The dipole moment μ_y of indolizine from density matrices under an energy cap

Indolizine, C₈H₇N, has the SMILES c1ccn2cccc2c1, whose order numbers its heavy atoms. It is held planar, with these (y, z) in Å: C1 (−0.73, −2.09), C2 (0.70, −2.07), C3 (1.37, −0.88), N4 (0.67, 0.31), C5 (1.14, 1.60), C6 (0.04, 2.45), C7 (−1.13, 1.67), C8 (−0.75, 0.33), C9 (−1.43, −0.92). Hydrogens lie on the outer bisectors, with C–H = 1.09 Å. Ĥ is the Coulomb Hamiltonian of 8 of its 10 valence π electrons (54 electrons in all are frozen) in 8 orbitals: π₂² π₃² π₄² π₅² of Hartree–Fock (RHF) in 6-31G, and the 4 virtual π combinations closest to the STO-3G space. Its rounded integrals define a finite-basis problem, not the continuum one. Energies are in mEh, with totals counted from E(RHF) = −361.302 Eh. The Fock levels are π₂ −446, π₃ −411 (20% each on C7 and C9), π₄ −313 (31% on C6), π₅ −254 (24% each on C5 and C7), π₆ 196 (27% each on C3 and C9), π₇ 237, π₈ 362 (35% on C6) and π₉ 437. Percentages are uncertified weights of orbitals on atoms and, below, of vectors in excitations i → a of the RHF determinant (only the largest are listed).

ψ is the lowest of 1764 ¹A′ states (in Cs), and A is the dipole moment μ_y, Σqy over all charges q, about the centre of nuclear charge (in D). Operators are projected on these states. Enclose ⟨A⟩ in ψ by semidefinite programs over the 1108 elements of the one- and two-electron density matrices, given the electron number N, the spin S and an upper bound U on the energy. Bounds are rounded outwards. Widths are taken from the printed bounds; other table entries, intermediate steps and diagnostics use unrounded values.

The one-electron matrix of A has the rounded eigenvalues −6.31, −5.09, −3.44, −0.45, 2.21, 3.59, 5.25, 6.72, and the frozen electrons add −1.87. Filling the unrounded ones from either end with 4 pairs gives A₋ = −32.5 ≤ A ≤ A₊ = 33.7. Shell by shell, RHF gives −1.869 (frozen electrons) − 2×0.139 (π₂) + 2×1.927 (π₃) − 2×0.930 (π₄) + 2×0.540 (π₅) ≈ 0.93. Every state has ⟨O†O⟩ ≥ 0 for O ~ aa (D), a†a† (Q) and a†a (G), and ⟨O†O + OO†⟩ ≥ 0 for aaa (T1). For O ~ a†a that keep its spin and spatial symmetry, the eigenstate ψ also obeys 28 Brillouin equations ⟨[Ĥ, O]⟩ = 0 (B) and, being the lowest, stability, ⟨[O†, [Ĥ, O]]⟩ ≥ 0 (St). So ⟨A⟩ lies between the extremes of A over all density matrices that pass these tests and have ⟨Ĥ⟩ ≤ U; no gap is needed. With U = −84.78, from full CI, verified dual solutions give these intervals, whose widths are in units of 0.131, the distance from RHF's 0.928 to the uncertified true 0.797:
conditions | largest block | seconds | energy ≥ | ⟨A⟩ | width
D and occupations ≤ 2 | 36 | 1.6 | −1937 | [−32.5, 33.0] | 500
DQ | 36 | 1.7 | −736 | [−8.8, 10.1] | 140
DQG | 64 | 3.5 | −106 | [−1.9, 3.6] | 42
DQG + B | 64 | 3.3 | −106 | [−0.2, 1.9] | 16
DQG + T1 | 168 | 10 | −90.7 | [−0.7, 2.3] | 23
DQG + T1 + B | 168 | 9.4 | −90.7 | [0.33, 1.31] | 7.5

B removes 62% of the DQG width. It cannot raise the energy bound, since the relaxed set is closed under orbital rotations. T1 takes the distance from that bound to U from 21.22 to 5.92, for which a square-root law predicts a width of 5.5×√(5.92/21.22) ≈ 2.9; it is 3. Keeping occupations between 0 and 2, DQG + B gives [−0.7, 2.3] without D, [−0.6, 2.2] without Q and [−7.5, 8.7] without G.

On states of this N and S, with the squares O†O sorted by O's spin, the DQG certificates read, with rounded multipliers, A + 1.9 ⪰ 0.0656(U − Ĥ) + squares, whose mean in ψ includes 47% from singlet G, 19% from triplet G and 16% from singlet D; and 3.6 − A ⪰ 0.0660(U − Ĥ) + squares, whose mean in ψ includes 47% from singlet G, 19% from triplet G and 15% from singlet Q. DQG's extreme one-electron density matrices (uncertified) differ most in:
element | of A | at the minimum | in ψ | at the maximum
π₅–π₆ | 2.07 | −0.141 | −0.009 | 0.106
π₄–π₇ | 2.39 | −0.094 | −0.007 | 0.118
π₄–π₆ | 2.12 | −0.082 | −0.030 | 0.128
π₅–π₇ | 1.77 | −0.104 | 0.030 | 0.082
The minimum has |⟨[Ĥ, O]⟩| = 130 for the rotation of π₄ into π₇, and a violated doublet T1 condition, led by a(π₃) a(π₃) a(π₈). The maximum has |⟨[Ĥ, O]⟩| = 140 for the rotation of π₄ into π₇, and a violated doublet T1 condition, led by a(π₄) a(π₄) a(π₈).

Looser caps give these intervals, beside the extremes over genuine states under the same cap:
cap U | all ¹A′ states (uncertified) | DQG | DQG + B | DQG + B + St
none | – | [−32.5, 33.7] | [−29.3, 29.4] | [−14.3, 15.6]
0 (RHF) | [−4.7, 6.4] | [−5.4, 7.1] | [−2.0, 3.7] | [−2.0, 3.7]
−78.2 (CISD) | [−0.7, 2.3] | [−2.3, 4.0] | [−0.4, 2.1] | [−0.4, 2.1]
−84.78 (full CI) | [0.74, 0.86] | [−1.9, 3.6] | [−0.2, 1.9] | [−0.2, 1.9]

Under the RHF and CISD caps, DQG + B gives a narrower interval than perfect knowledge of which density matrices belong to states would. With no cap, B and St leave 45% of DQG's interval, and B alone 89%. Every interval contains the RHF value, 0.928, so the direction of the correlation shift is not decided. ⟨A⟩ is positive, as DQG + T1 + B is the first to prove.